Ground-state bootstrap of coupled anharmonic modes

On the whole of ℝ², with ħ = 1, H = ½(p_x² + p_y²) + V and
  V = x² + 0.25x⁴ − 0.5y² + 0.25y⁴ + 0.5x²y² + 0.1y³.
Bound the ground energy E₀ on both sides.

Bounds, including derived ones, are rounded outwards (lower ones down, upper ones up). Widths, growth factors and percentages come from the printed numbers, and keep two significant digits.

The ground state is invariant under x → −x. The partial derivatives of V are
  V_x = x³ + xy² + 2x
  V_y = x²y + y³ + 0.3y² − y
Stationarity, ⟨[H, O]⟩ = 0, gives
  O = xp_x: ⟨p_x²⟩ = ⟨x⁴⟩ + ⟨x²y²⟩ + 2⟨x²⟩
  O = yp_y: ⟨p_y²⟩ = ⟨x²y²⟩ + ⟨y⁴⟩ + 0.3⟨y³⟩ − ⟨y²⟩
  O = p_y: ⟨x²y⟩ + ⟨y³⟩ + 0.3⟨y²⟩ − ⟨y⟩ = 0
So E₀ = ⟨ε⟩, with ε = 0.75x⁴ + 1.5x²y² + 0.75y⁴ + 0.25y³ + 2x² − y².

Every state has ⟨O†O⟩ ≥ 0, and the ground state also has ⟨O†[H, O]⟩ ≥ 0, as O cannot lower its energy. For O = ∂_x + W, with a polynomial W, these are ⟨P⟩ ≥ 0 and ⟨N⟩ ≥ 0, where
  P = xV_x + W² − W_x, N = ½V_xx − 2WV_x + 0.5|∇W|², and likewise in the other variables.

From below:
  O = ∂_x + 1.8x: P₁ = x⁴ + x²y² + 5.24x² − 1.8
  O = ∂_y + 0.2 + 0.5y − 0.1x² − 0.1y²: P₂ = 0.01x⁴ + 1.02x²y² + 1.01y⁴ − 0.1x²y + 0.2y³ − 0.04x² − 0.79y² + 0.4y − 0.46
  ε − 0.5P₁ − 0.5P₂ = 0.245x⁴ + 0.49x²y² + 0.245y⁴ + 0.05x²y + 0.15y³ − 0.6x² − 0.605y² − 0.2y + 1.13
This equals 0.68 + Σ vᵀGv, where the positive pivots of G's Gaussian elimination show that it is a sum of squares:
  v = (y², x², y, 1), G = [0.245, 0.219, 0.075, −0.32; 0.219, 0.245, 0.059, −0.3125; 0.075, 0.059, 0.035, −0.1; −0.32, −0.3125, −0.1, 0.45], pivots ≈ 0.25, 0.049, 0.011, 0.014
  v = (xy, x), G = [0.052, −0.034; −0.034, 0.025], pivots ≈ 0.052, 0.0028
Hence E₀ ≥ 0.68.

From above:
  O = ∂_x + 2x: N₃ = −4x⁴ − 4x²y² − 6.5x² + 0.5y² + 3
  O = ∂_y + 1.7y: N₄ = −3.4x²y² − 3.4y⁴ − 1.02y³ + 0.5x² + 4.9y² + 0.3y + 0.945
  −ε − 0.25N₃ − 0.25N₄ + 0.09V_y = 0.25x⁴ + 0.35x²y² + 0.1y⁴ + 0.09x²y + 0.095y³ − 0.5x² − 0.323y² − 0.165y − 0.98625
This equals −1.3 + Σ vᵀGv:
  v = (y², x², y, 1), G = [0.1, 0.15085, 0.0475, −0.173; 0.15085, 0.25, 0.0714, −0.26325; 0.0475, 0.0714, 0.023, −0.0825; −0.173, −0.26325, −0.0825, 0.31375], pivots ≈ 0.10, 0.022, 4.3×10⁻⁴, 0.014
  v = (xy, x), G = [0.0483, −0.0264; −0.0264, 0.0265], pivots ≈ 0.048, 0.012
Hence E₀ ≤ 1.3.

Give weight 1 to x and y and weight 2 to each momentum. Both conditions, for all O up to a total weight, and stationarity, for products of two such O, form a semidefinite program in the moments. Its least and greatest ⟨H⟩ bound E₀, and its duals are checked exactly. The width between the bounds is relative to the zero-point energy, E₀ − min V ≈ 1.37.

constraints | free moments | lower | upper | width | seconds
⟨V⟩ with position moments only | 8 | −0.3763 | none | — | 0.02
weight 2, without ⟨O†[H, O]⟩ ≥ 0 | 7 | 0.74 | none | — | 0.02
weight 2 (8 operators) | 9 | 0.74 | 1.27 | 0.39 | 0.04
weight 3 (16 operators) | 19 | 0.9935 | 1.055 | 0.045 | 0.08
weight 4 (30 operators) | 29 | 0.998588 | 0.9999 | 9.6×10⁻⁴ | 0.2
weight 5 (50 operators) | 47 | 0.99861898 | 0.99862004 | 7.7×10⁻⁷ | 0.7
weight 6 (80 operators) | 64 | 0.99861909 | 0.99861910 | 7.3×10⁻⁹ | 3

Trial states give E₀ ≤ 1.0020 (Hartree product) and E₀ ≤ 0.99861910 (44 oscillator states a variable). The bootstrap's upper bound passes the first at weight 4.

With constraints left out at weight 4, each bound's distance from the opposite end of the best interval, [0.99861909, 0.99861910], grows by the factor in brackets:

restriction | lower | upper
momenta appear in no product | 0.9898 (×280) | 1.26 (×200)
no product of two momenta | 0.99830 (×10) | 1.0005 (×1.5)
no O above weight 2 mixes variables | 0.9945 (×130) | 1.018 (×15)
⟨O†[H, O]⟩ ≥ 0 only to weight 3, stationarity kept | 0.9938 (×150) | 1.055 (×44)
no O of weight 4 acts on x | 0.99817 (×14) | 1.020 (×17)

The same constraints bound other means. The further columns are uncertified.

mean of | certified at weight 4 | a loose optimum at weight 2, without ⟨O†[H, O]⟩ ≥ 0 | Hartree product state
y | [−0.2159, −0.2110] | −0.13 | −0.21
x² | [0.27233, 0.27248] | 0.28 | 0.27
y² | [0.6410, 0.6444] | 1.02 | 0.64
x²y² | [0.16166, 0.16259] | 0.22 | 0.17
x⁴ | [0.21603, 0.21635] | 0.14 | 0.21
p_x² | [0.92294, 0.92334] | 0.91 | 0.93

The covariance of x² and y² is in [−0.0140, −0.0119], so they are anticorrelated. O = x + 0.04xy − 0.03x³ − 0.06xy² has zero mean, ⟨O[H, O]⟩ ≤ 0.4354 and ⟨O²⟩ ≥ 0.2379, so E₁ − E₀ ≤ 1.831 (diagonalization gives 0.815). A Gaussian with variances 0.27 and 0.54, centred at (0, −0.19), gives E₀ ≤ 1.0257, above the best upper bound by 2.0% of the zero-point energy.